Lower bounds from spin-reflection positivity for a 12-site piece of the triangular lattice in the attractive Hubbard model

The sites, with one orbital each, lie on a triangular grid:

       1
 2   3   4   5   6
   7   8   9  10  11
            12

The 21 nearest-neighbour bonds are 2–3–4–5–6, 7–8–9–10–11, 1–3, 1–4, 2–7, 3–7, 3–8, 4–8, 4–9, 5–9, 5–10, 6–10, 6–11, 9–12 and 10–12. The Hamiltonian is H = −t Σ hᵢⱼ + U Σ nᵢ↑nᵢ↓, where hᵢⱼ = Σσ (c†ᵢσ cⱼσ + h.c.) hops along a bond. Here t = −1 and U = −6, so energies are in units of |t|.

E(N) is the lowest energy of this finite lattice model with N electrons. We certify E(8) and its even neighbours.

Bounds are rounded outwards (lower ones down, upper ones up), unless marked ≈. Differences and percentages come from the printed numbers.

Every multiplet of 8 electrons has a state with four of each spin. Its amplitudes form a 495×495 matrix W, indexed by the up and down occupations a and b. H acts as L(W) = TW + WT + D∘W, where T is the one-body operator for four spinless fermions, ∘ multiplies entries and D(a, b) = −6a·b. So D is minus a Gram matrix.

Replacing a Hermitian W by |W| can't raise that term and changes no other, so some lowest state has W₀ ⪰ 0 (Lieb). If W ≻ 0 and L(W) ⪰ eW, then E(8) tr(W₀W) = tr(W₀L(W)) ≥ e tr(W₀W). This matrix form of Barta's bound needs only 495×495 factorizations for 245,025 amplitudes. The one-electron levels are −2.1588, −2, −1.5245, −1.4986, −1.2580, −0.8816, 0, 0.2655, 0.9065, 1.3443, 2.8760 and 3.9292. W = 1 has L(W) = 2T − 24, so the lowest four give e ≈ 2×(−7.1819) − 24 = −38.3638. The best determinant found gives −28.71053 and a converged Lanczos vector −29.92000. Errors below are measured from the latter, as shares of the correlation energy between the two, 1.20947.

The matrix exp(−βT) is a number-projected BCS state, and multiplying its entries by exp(−gD), a Gutzwiller factor, keeps it positive. With tr W² = 1 and δ = 10⁻⁷ added to the diagonal, the largest e and the Rayleigh quotient bracket E(8) (a dash is below −100):

β | g = 0 | g = 0.05 | g = 0.1 | g = 0.2 | g = 0.3
0.15 | [−33.5, −28.1] | [−34.5, −27.4] | [−35.4, −26.7] | [−36.6, −25.6] | [−37.4, −24.9]
0.3 | [−39.4, −29.17] | [−32.1, −28.92] | [−33.2, −28.2] | [−35.1, −26.7] | [−36.4, −25.6]
0.4 | [−66, −29.07] | [−31.3, −29.30] | [−32.2, −28.8] | [−34.3, −27.3] | [−35.9, −26.0]
0.7 | [–, −27.9] | [−48, −29.24] | [−31.4, −29.54] | [−32.8, −28.3] | [−34.7, −26.7]
1.5 | [–, −25.8] | [−69, −28.0] | [−42, −29.21] | [−33.2, −29.04] | [−33.8, −27.5]
3 | [–, −24.8] | [−84, −27.1] | [−51, −28.5] | [−42, −28.98] | [−42, −27.6]

The best lower bound here, at β = 0.4 and g = 0.05, errs by 114%, and the best upper bound, at β = 0.7 and g = 0.1, by 31%. Lanczos vectors grown from W = 1 needn't be positive, so δ is tuned for their lower bounds.

steps | least eigenvalue of W | δ | E(8) ≥ | error | E(8) ≤ | error
4 | −0.01 | 0.03 | −32.14 | 184% | −29.197 | 60%
8 | −0.006 | 0.03 | −31.83 | 158% | −29.725 | 16%
12 | −0.004 | 0.03 | −32.92 | 248% | −29.869 | 4.2%
16 | −7×10⁻⁶ | 0.003 | −31.30 | 114% | −29.904 | 1.3%
24 | 10⁻⁴ | 0.001 | −30.72 | 66% | −29.91927 | 0.060%
32 | 10⁻⁴ | 3×10⁻⁴ | −30.14 | 18% | −29.91998 | 0.0017%

After 118 Lanczos steps, W's eigenvalues begin 0.570, 0.292, 0.242, 0.229 and 0.197. With δ = 10⁻⁹ it proves −29.92001 ≤ E(8) ≤ −29.92000, in 2.1 s. Other sectors go the same way.

N | size of W | free electrons | E(N) ≥ | E(N) ≤ | E(N) − E(N − 2)
2 | 12 | −4.3176 | −7.7570 | −7.7569 | –
4 | 66 | −8.3176 | −15.3369 | −15.3368 | [−7.5800, −7.5798]
6 | 220 | −11.3666 | −22.7294 | −22.7293 | [−7.3926, −7.3924]
8 | 495 | −14.3638 | −29.9201 | −29.9200 | [−7.1908, −7.1906]
10 | 792 | −16.8798 | −36.8565 | −36.8564 | [−6.9365, −6.9363]
12 | 924 | −18.6430 | −43.5424 | −43.5423 | [−6.6860, −6.6858]

So at N = 8 the next pair costs 0.2541 to 0.2545 more than the last, against 0.4812 for free electrons.